29 electrons with spin and two valleys in a two-dimensional parabolic dot

N = 29 electrons with spin and two valleys have H = Σ½(pᵢ² + rᵢ²) + ΣV(rᵢⱼ) on ℝ², in oscillator units, with V = 4/r for each of 406 pair distances r. E is the ground-state energy.

Bounds are rounded outwards (lower ones down, upper ones up), and the constants in the tangent bound in the safe direction; a tiny safety margin can shift even round values. Gaps come from the printed numbers.

Filling shells gives 4 × 1 + 8 × 2 + 12 × 3 + 5 × 4 = 76 for V = 0, of which 75 is internal. Keeping fractions x of the internal kinetic energy and y of the trap leaves 75√(xy).

Tangent: convexity in r² gives 1/r ≥ 3/(2 × 4.95) − r²/(2 × 4.95³). Over 406 pairs that uses 29 × 4/4.95³ ≤ 0.956407 of the trap, so E ≥ 1 + 75√0.043593 + 2436/4.95, at least 508.78.

Pairs: give them 0.9 of the kinetic energy and 0.99 of the trap, as 1.8p²/29 + 0.99r²/58 + 4/r each. Its levels are certified to be at least 1.2823 if even and 1.2850 if odd, and the Young diagram [4⁷,1] allows the most even pairs, (406 − 49)/2 = 178.5. So E ≥ 1 + 75√(0.1 × 0.01) + 178.5 × 1.2823 + 227.5 × 1.2850 ≥ 524.59. Giving them everything, as Hall and Post do, yields 525.31, which is better.

Onsager: centre a countercharge 29 on the centre of mass, ρ = 0, with surface density ∝ √(6.55² − ρ²). In the plane its potential is at least 21.75π(1 − ρ²/85.805)/6.55, and its self-energy is 252.3π/6.55. Spreading each electron on a sphere of radius 6.55/√87 costs at most √87/6.55. As field energy is positive, ΣV + 0.972625 × ½Σρᵢ² ≥ 4 × (181.5169 − 41.2968) up to rounding, so E ≥ 1 + 75√0.027375 + 560.8804, at least 574.28.

From above, average the C(16, 5) determinants of least quanta at internal frequency Ω. By relative quanta q, with 1/r in units of √(πΩ/2):
q | pairs | ⟨1/r⟩ | product
0 | 1279/16 | 1 | 79.938
1 | 4485/32 | 1/2 | 70.078
2 | 2259/32 | 1/2 | 35.297
3 | 1225/16 | 3/8 | 28.711
4 | 195/8 | 3/8 | 9.141
5 | 425/32 | 5/16 | 4.150
6 | 35/32 | 5/16 | 0.342
The sum is 227.657, so the energy is 1 + 37.5(Ω + 1/Ω) + 1141.303√Ω, and Ω = 0.16 gives E ≤ 697.90.

Relative to the shift 697.90 − 76, the gaps are 30% for the tangent, 28% for pairs and 20% for Onsager, so 574.28 ≤ E ≤ 697.90.

For other N:
N | free | tangent point | tangent bound | radius | Onsager | Ω | upper
14 | 26 | 3.9 | 146.91 | 5.2 | 150.55 | 0.18 | 201.72
28 | 72 | 4.9 | 479.41 | 6.5 | 539.17 | 0.16 | 657.53
30 | 80 | 5 | 538.79 | 6.65 | 610.63 | 0.16 | 739.20
58 | 210 | 6.2 | 1634.73 | 8.25 | 1969.89 | 0.14 | 2250.46